# Squares that vanish on the high-spin state: the three half-filled orbitals of LiS²⁺ at 1.91 Å, taken as a quartet

LiS²⁺, with its nuclei 1.91 Å apart along z. We keep 3 electrons in 3 localized ROHF/cc-pVDZ orbitals of the quartet, and freeze the other 14. Half filled in the mean field: 1 = pz(S), 2 = px(S), 3 = py(S).

H = Σ h_pq E_pq + ½ Σ (pq|rs) (E_pq E_rs − δ_qr E_ps), where E_pq = a†_p↑ a_q↑ + a†_p↓ a_q↓. It is defined by these rounded integrals, in millihartree, with h_pq = h_qp and (pq|rs) = (qp|rs) = (rs|pq). Any others are zero.
h11 = −2020, h22 = −1985, h33 = −1985
(11|11) = 530, (11|22) = 466, (11|33) = 466, (22|22) = 522, (22|33) = 463, (33|33) = 522
(12|12) = 31, (13|13) = 31, (23|23) = 29

Proved bounds are rounded outwards. Means, estimates and other approximate numbers below are rounded one at a time, so a list of them can miss its exact total in the last digit, and one that shows as zero may just be small.

The determinant |↑↑↑⟩, with every spin up, is the only one with its spin, so it is an exact eigenstate. Its energy is E₀ = −2020 − 1985 − 1985 + 466 + 466 + 463 − 31 − 31 − 29 = −4686. Is it the lowest state of 3 electrons, and by how much? The aim is to decide that by writing H − E₀ as a sum of squares |A|² = A†A with nothing left over.

Diagonalizing in floating point finds no lower state, so try to prove that there is none.

## Which squares can appear

The squares must add up to zero in this state, so each A must annihilate it. Write E12 for E_pq with p = 1 and q = 2, n1 = E11 and T12 = E12 + E21. The state has no singlet pair to remove and no room to add one, so P_pp = a_p↓ a_p↑ and P_pq = a_q↓ a_p↑ + a_p↓ a_q↑ annihilate it, and so do their adjoints. No electron can move either, so E_pq − δ_pq annihilates it too. Operators that remove a triplet pair don't, so the repulsion of triplet pairs has to be disposed of in some other way. Between the pairs pq and rs it is (pr|qs) − (ps|qr), with the lower triangle
12: 435
13: 0, 435
23: 0, 0, 434

## Cancelling the triplet repulsion

Each electron has two partners, so for any symmetric matrix λ we may subtract λ(1) + λ(2) from the repulsion of every pair if we add 2 λ to h. With three orbitals, λ has just as many elements as the triplet matrix, and cancels it exactly. The diagonal needs λ_pp + λ_qq = (pp|qq) − (pq|pq), and the rest λ_pq = (pq|rr) − (pr|rq), where r is the third orbital:
λ11 = 218, λ22 = 217, λ33 = 217

What remains is H − E₀ = Σ M_xy P_x†P_y + f. Between the pairs pq and rs, M is half of (pr|qs) + (ps|qr) for the shifted repulsion:
P11: 94
P22: 31, 88
P33: 31, 29, 88
P12: 0, 0, 0, 31
P13: 0, 0, 0, 0, 31
P23: 0, 0, 0, 0, 0, 29
The one-electron part f vanishes in the high-spin state. With its highest level taken as zero, it is
f = 33 − 33 n1

## Paying for the one-electron part

Let N_s = Σ |P_pp|² + ½ Σ_{p<q} |P_pq|² count the singlet pairs. It equals (3.75 − S(S + 1))/2 for total spin S, and so does the same sum for the adjoints. Call the margin of a matrix the largest γ for which its quadratic form is still a sum of squares after subtracting γ N_s. It is the lowest eigenvalue between normalized pairs, which we round down and check exactly. M has the margin 58, but f favours pairing the electrons in its lowest eigenvectors, and has to be paid for first.

The squares of the adjoints supply one-electron terms. For different p, q and r,
P_pp P_pp† − P_pp† P_pp = 1 − n_p
P_pq P_pq† − P_pq† P_pq = 2 − n_p − n_q
P_pq P_pp† − P_pp† P_pq = −E_pq
P_rq P_rp† − P_rp† P_rq = −E_pq
So look for a symmetric Q with Σ Q_xy (P_y P_x† − P_x† P_y) = f, up to a multiple of the fixed number of electrons. Then what remains is Σ Q_xy P_y P_x† + Σ (M − Q)_xy P_x†P_y. The simplest solution pays for each level with its own P_pp, and for each hop with the P_pp of the lower of its two orbitals:
Q(P11, P11) = 33
Q has the margin 0 and M − Q has 36.9, so H − E₀ ≥ 36.9 N_s.

There are more unknowns than equations, so the other pairs can share the load. A numerical search for the largest total margin reaches about 50.7 (computed, not proved), and its rounded Q is
Q(P11, P11) = 37, Q(P22, P22) = 10, Q(P33, P33) = 10, Q(P12, P12) = 6, Q(P13, P13) = 6, Q(P11, P22) = 19, Q(P11, P33) = 19, Q(P22, P33) = 9
Q has the margin −0.4 and M − Q has 50, so H − E₀ ≥ 49.6 N_s.

## Result

So it is proved that the multiplet with S = 3/2 is the only ground state of this Hamiltonian, as Hund's first rule would suggest, with the energy −4686 exactly, and that every other spin lies above it by at least the amount in the table. Only these orbitals take part, and they were optimized for one spin, so this doesn't settle the molecule's own spin.
The last column comes from diagonalizing in floating point, and isn't part of the proof.

| S | N_s | lower bound on its energy minus E₀ | computed |
| --- | --- | --- | --- |
| 1/2 | 1.5 | 74.4 | 78.6 |

# The same method for the three half-filled orbitals of MnClN with its Mn–N bond stretched to 2.75 Å, taken as a quartet

MnClN, linear at the metal, with its Mn–N bond stretched from 1.58 to 2.75 Å. It lies along z. Bond lengths in Å: Mn–Cl 2.19. We keep 3 electrons in 3 localized ROHF/def2-SVP orbitals of the quartet, and freeze the other 46. Half filled in the mean field: 1 = dxz(Mn), 2 = d(Mn), 3 = dxy(Mn).

H = Σ h_pq E_pq + ½ Σ (pq|rs) (E_pq E_rs − δ_qr E_ps), where E_pq = a†_p↑ a_q↑ + a†_p↓ a_q↓. It is defined by these rounded integrals, in millihartree, with h_pq = h_qp and (pq|rs) = (qp|rs) = (rs|pq). Any others are zero.
h11 = −2307, h22 = −2316, h33 = −2297
(11|11) = 864, (11|22) = 819, (11|33) = 802, (22|22) = 858, (22|33) = 811, (33|33) = 875
(12|12) = 21, (13|13) = 34, (23|23) = 28

The determinant |↑↑↑⟩, with every spin up, is the only one with its spin, so it is an exact eigenstate. Its energy is E₀ = −2307 − 2316 − 2297 + 819 + 802 + 811 − 21 − 34 − 28 = −4571. Is it the lowest state of 3 electrons, and by how much? The aim is to decide that by writing H − E₀ as a sum of squares |A|² = A†A with nothing left over.

Diagonalizing in floating point finds no lower state, so try to prove that there is none.

## Which squares can appear

The state has no singlet pair to remove and no room to add one, so P_pp = a_p↓ a_p↑ and P_pq = a_q↓ a_p↑ + a_p↓ a_q↑ annihilate it, and so do their adjoints. Operators that remove a triplet pair don't, so the repulsion of triplet pairs has to be disposed of in some other way. Between the pairs pq and rs it is (pr|qs) − (ps|qr), with the lower triangle
12: 798
13: 0, 768
23: 0, 0, 783

## Cancelling the triplet repulsion

Each electron has two partners, so for any symmetric matrix λ we may subtract λ(1) + λ(2) from the repulsion of every pair if we add 2 λ to h. The diagonal needs λ_pp + λ_qq = (pp|qq) − (pq|pq), and the rest λ_pq = (pq|rr) − (pr|rq), where r is the third orbital:
λ11 = 391.5, λ22 = 406.5, λ33 = 376.5

What remains is H − E₀ = Σ M_xy P_x†P_y + f. Between the pairs pq and rs, M is half of (pr|qs) + (ps|qr) for the shifted repulsion:
P11: 81
P22: 21, 45
P33: 34, 28, 122
P12: 0, 0, 0, 21
P13: 0, 0, 0, 0, 34
P23: 0, 0, 0, 0, 0, 28
The one-electron part f vanishes in the high-spin state. With its highest level taken as zero, it is
f = 62 − 21 n1 − 41 n3

## Paying for the one-electron part

Let N_s = Σ |P_pp|² + ½ Σ_{p<q} |P_pq|² count the singlet pairs. It equals (3.75 − S(S + 1))/2 for total spin S, and so does the same sum for the adjoints. M has the margin 33.1, but f favours pairing the electrons in its lowest eigenvectors, and has to be paid for first.

The simplest solution pays for each level with its own P_pp, and for each hop with the P_pp of the lower of its two orbitals:
Q(P11, P11) = 21, Q(P33, P33) = 41
Q has the margin 0 and M − Q has 29, so H − E₀ ≥ 29 N_s.

A numerical search for the largest total margin reaches about 33.1 (computed, not proved), and its rounded Q is
Q(P11, P11) = 5, Q(P22, P22) = 1, Q(P33, P33) = 25, Q(P13, P13) = 17, Q(P11, P22) = 1, Q(P22, P33) = 5
Q has the margin −0.2 and M − Q has 33.2, so H − E₀ ≥ 33 N_s.

## Result

So it is proved that the multiplet with S = 3/2 is the only ground state of this Hamiltonian, as Hund's first rule would suggest, with the energy −4571 exactly, and that every other spin lies above it by at least the amount in the table. Only these orbitals take part, and they were optimized for one spin, so this doesn't settle the molecule's own spin.
The last column comes from diagonalizing in floating point, and isn't part of the proof.

| S | N_s | lower bound on its energy minus E₀ | computed |
| --- | --- | --- | --- |
| 1/2 | 1.5 | 49.5 | 71.7 |

# The same method for 3 electrons in 3 orbitals of AsN⁺ at 2.15 Å

AsN⁺, with its nuclei 2.15 Å apart along z. We keep 3 electrons in 3 localized ROHF/def2-TZVP orbitals of the doublet, and freeze the other 36. Filled in the mean field: 1 = π(As–N). Half filled: 2 = σ(As–N). Empty: 3 = π*(As–N).

H = Σ h_pq E_pq + ½ Σ (pq|rs) (E_pq E_rs − δ_qr E_ps), where E_pq = a†_p↑ a_q↑ + a†_p↓ a_q↓. It is defined by these rounded integrals, in units of 5 millihartree, with h_pq = h_qp and (pq|rs) = (qp|rs) = (rs|pq). Any others are zero.
h11 = −291, h22 = −328, h33 = −257, h13 = 47
(11|11) = 82, (11|22) = 86, (11|33) = 76, (22|22) = 113, (22|33) = 77, (33|33) = 75
(12|12) = 4, (13|13) = 30, (23|23) = 3
(11|13) = −19, (22|13) = −29, (33|13) = −10
(12|23) = −2

The determinant |↑↑↑⟩, with every spin up, is the only one with its spin, so it is an exact eigenstate. Its energy is E₀ = −291 − 328 − 257 + 86 + 76 + 77 − 4 − 30 − 3 = −674. Is it the lowest state of 3 electrons, and by how much? The aim is to decide that by writing H − E₀ as a sum of squares |A|² = A†A with nothing left over.

Let E be the lowest energy. Diagonalizing in floating point puts it below E₀, so first prove that.

## A trial state

H is small enough to diagonalize numerically, so we use the ground state and its energy to choose a short trial state, allowing up to seven configurations and 26 determinants in all. For an upper bound, mix these configurations, where |2↑0⟩ means a†_1↑ a†_1↓ a†_2↑ acting on the vacuum, and so on:
φ1 = |2↑0⟩
φ2 = |0↑2⟩
φ3 = |↑↑↓⟩ − |↑↓↑⟩
The determinant |2↑0⟩ has the energy −2·291 − 328 + 82 + 2·86 − 4 = −660. By the Slater–Condon rules, the lower triangle of ⟨φi|H + 660|φj⟩ is
φ1: 0
φ2: 30, 44
φ3: 3, −12, 18
Take ψ = 20 φ1 − 11 φ2 − 4 φ3. Then ⟨ψ|H + 660|ψ⟩ = −9124 and ⟨ψ|ψ⟩ = 553, so E ≤ −660 − 9124/553 ≤ −676.49.

That is at least 2.49 below E₀, so the high-spin state isn't the ground state, and something must be left over. The same squares will then bound how much lower the other spins can be.

## Which squares can appear

The state has no singlet pair to remove and no room to add one, so P_pp = a_p↓ a_p↑ and P_pq = a_q↓ a_p↑ + a_p↓ a_q↑ annihilate it, and so do their adjoints. Operators that remove a triplet pair don't, so the repulsion of triplet pairs has to be disposed of in some other way. Between the pairs pq and rs it is (pr|qs) − (ps|qr), with the lower triangle
12: 82
13: 0, 46
23: 27, 0, 74

## Cancelling the triplet repulsion

Each electron has two partners, so for any symmetric matrix λ we may subtract λ(1) + λ(2) from the repulsion of every pair if we add 2 λ to h. The diagonal needs λ_pp + λ_qq = (pp|qq) − (pq|pq), and the rest λ_pq = (pq|rr) − (pr|rq), where r is the third orbital:
λ11 = 27, λ22 = 55, λ33 = 19, λ13 = −27

What remains is H − E₀ = Σ M_xy P_x†P_y + f. Between the pairs pq and rs, M is half of (pr|qs) + (ps|qr) for the shifted repulsion:
P11: 28
P22: 4, 3
P33: 30, 3, 37
P12: 0, 0, 0, 4
P13: 8, −2, 17, 0, 30
P23: 0, 0, 0, −2, 0, 3
The one-electron part f vanishes in the high-spin state. With its highest level taken as zero, it is
f = 20 − 19 n1 − n3 − 7 T13

## Paying for the one-electron part

Let N_s = Σ |P_pp|² + ½ Σ_{p<q} |P_pq|² count the singlet pairs. It equals (3.75 − S(S + 1))/2 for total spin S, and so does the same sum for the adjoints. M has the margin 1, but f favours pairing the electrons in its lowest eigenvectors, and has to be paid for first.

The simplest solution pays for each level with its own P_pp, and for each hop with the P_pp of the lower of its two orbitals:
Q(P11, P11) = 19, Q(P33, P33) = 1, Q(P11, P13) = 7
Q has the margin −4.23 and M − Q has −12.59, so H − E₀ ≥ −16.82 N_s.

A numerical search for the largest total margin reaches about −2.88 (computed, not proved), and its rounded Q is
Q(P11, P11) = 21.5, Q(P22, P22) = 3.6, Q(P33, P33) = 8.5, Q(P12, P12) = 5.1, Q(P13, P13) = 1.2, Q(P23, P23) = 0.1, Q(P11, P22) = 2.8, Q(P11, P33) = 13.5, Q(P11, P13) = 4.8, Q(P22, P33) = 1.7, Q(P33, P13) = 3, Q(P12, P23) = −0.8
Q has the margin −0.05 and M − Q has −2.9, so H − E₀ ≥ −2.95 N_s.

## Result

So it is proved that the ground state of this Hamiltonian lies between 2.49 and 4.43 below the high-spin state, and that each spin obeys the bound in the table.
The last column comes from diagonalizing in floating point, and isn't part of the proof.

| S | N_s | lower bound on its energy minus E₀ | computed |
| --- | --- | --- | --- |
| 1/2 | 1.5 | −4.425 | −2.59 |

# The same method for the four half-filled orbitals of Fe(CO)Cl⁺ with its Fe–C bond stretched to 4.05 Å, taken as a quintet

Fe(CO)Cl⁺, linear at the metal, with its Fe–C bond stretched from 1.84 to 4.05 Å. It lies along z. Bond lengths in Å: C–O 1.15. We keep 4 electrons in 4 localized ROHF/def2-SVP orbitals of the quintet, and freeze the other 52. Half filled in the mean field: 1 = dz²(Fe), 2 = dyz(Fe), 3 = dxz(Fe), 4 = dx²−y²(Fe).

H = Σ h_pq E_pq + ½ Σ (pq|rs) (E_pq E_rs − δ_qr E_ps), where E_pq = a†_p↑ a_q↑ + a†_p↓ a_q↓. It is defined by these rounded integrals, in millihartree, with h_pq = h_qp and (pq|rs) = (qp|rs) = (rs|pq). Any others are zero.
h11 = −3431, h22 = −3458, h33 = −3458, h44 = −3409
(11|11) = 889, (11|22) = 855, (11|33) = 855, (11|44) = 828, (22|22) = 920, (22|33) = 848, (22|44) = 854, (33|33) = 920, (33|44) = 854, (44|44) = 932
(12|12) = 25, (13|13) = 25, (14|14) = 40, (23|23) = 36, (24|24) = 36, (34|34) = 36
(22|14) = 18, (33|14) = −18
(12|24) = −9, (13|34) = 9

The determinant |↑↑↑↑⟩, with every spin up, is the only one with its spin, so it is an exact eigenstate. Its energy is E₀ = −3431 − 3458 − 3458 − 3409 + 855 + 855 + 828 + 848 + 854 + 854 − 25 − 25 − 40 − 36 − 36 − 36 = −8860. Is it the lowest state of 4 electrons, and by how much? The aim is to decide that by writing H − E₀ as a sum of squares |A|² = A†A with nothing left over.

Diagonalizing in floating point finds no lower state, so try to prove that there is none.

## Which squares can appear

The state has no singlet pair to remove and no room to add one, so P_pp = a_p↓ a_p↑ and P_pq = a_q↓ a_p↑ + a_p↓ a_q↑ annihilate it, and so do their adjoints. Operators that remove a triplet pair don't, so the repulsion of triplet pairs has to be disposed of in some other way. Between the pairs pq and rs it is (pr|qs) − (ps|qr), with the lower triangle
12: 830
13: 0, 830
14: 0, 0, 788
23: 0, 0, 0, 812
24: −27, 0, 0, 0, 818
34: 0, 27, 0, 0, 0, 818

## Cancelling the triplet repulsion

Each electron has three partners, so for any symmetric matrix λ we may subtract λ(1) + λ(2) from the repulsion of every pair if we add 3 λ to h. The least-squares choice is λ = (v − tr v/6)/2, where v_pq = Σ_r ((pq|rr) − (pr|rq)) is the mean field. Rounded, it is
λ11 = 408, λ22 = 414, λ33 = 414, λ44 = 396

That leaves a much smaller triplet repulsion w,
12: 8
13: 0, 8
14: 0, 0, −16
23: 0, 0, 0, −16
24: −27, 0, 0, 0, 8
34: 0, 27, 0, 0, 0, 8
Take w_pq,rs to be antisymmetric in p, q and in r, s. Up to one-electron terms, this repulsion is ¼ Σ w_pq,rs (E_rp − δ_rp)†(E_qs − δ_qs), summed over all four indices, which is a quadratic form in operators that annihilate the state. Its lowest eigenvalue is at least −9.5, so it becomes a sum of squares when 9.5 Σ |E_pq − δ_pq|² is added. That sum is four times the number of singlet pairs, so 38 comes off the energy of every singlet pair.

What remains is H − E₀ ≥ Σ M_xy P_x†P_y + f. Between the pairs pq and rs, M is half of (pr|qs) + (ps|qr) for the shifted repulsion, less 38 on the diagonal for each P_pp and 19 for each P_pq, as those have the squared norm 2:
P11: 35
P22: 25, 54
P33: 25, 36, 54
P44: 40, 36, 36, 102
P12: 0, 0, 0, 0, 10
P13: 0, 0, 0, 0, 0, 10
P14: 0, −9, 9, 0, 0, 0, 13
P23: 0, 0, 0, 0, 0, 0, 0, 9
P24: 0, 0, 0, 0, 4.5, 0, 0, 0, 21
P34: 0, 0, 0, 0, 0, −4.5, 0, 0, 0, 21
The one-electron part f vanishes in the high-spin state. With its highest level taken as zero, it is
f = 32 − 9 n2 − 9 n3 − 14 n4

## Paying for the one-electron part

Let N_s = Σ |P_pp|² + ½ Σ_{p<q} |P_pq|² count the singlet pairs. It equals (6 − S(S + 1))/2 for total spin S, and so does the same sum for the adjoints. M has the margin 3.5, but f favours pairing the electrons in its lowest eigenvectors, and has to be paid for first.

The simplest solution pays for each level with its own P_pp, and for each hop with the P_pp of the lower of its two orbitals:
Q(P22, P22) = 9, Q(P33, P33) = 9, Q(P44, P44) = 14
Q has the margin 0 and M − Q has −2.5, so H − E₀ ≥ −2.5 N_s.

A numerical search for the largest total margin reaches about 3.6 (computed, not proved), and its rounded Q is
Q(P23, P23) = 2, Q(P24, P24) = 7, Q(P34, P34) = 7
Q has the margin 0 and M − Q has 3.5, so H − E₀ ≥ 3.5 N_s.

## Result

So it is proved that the multiplet with S = 2 is the only ground state of this Hamiltonian, as Hund's first rule would suggest, with the energy −8860 exactly, and that every other spin lies above it by at least the amount in the table. Only these orbitals take part, and they were optimized for one spin, so this doesn't settle the molecule's own spin.
The last column comes from diagonalizing in floating point, and isn't part of the proof.

| S | N_s | lower bound on its energy minus E₀ | computed |
| --- | --- | --- | --- |
| 1 | 2 | 7 | 113.3 |
| 0 | 3 | 10.5 | 156.7 |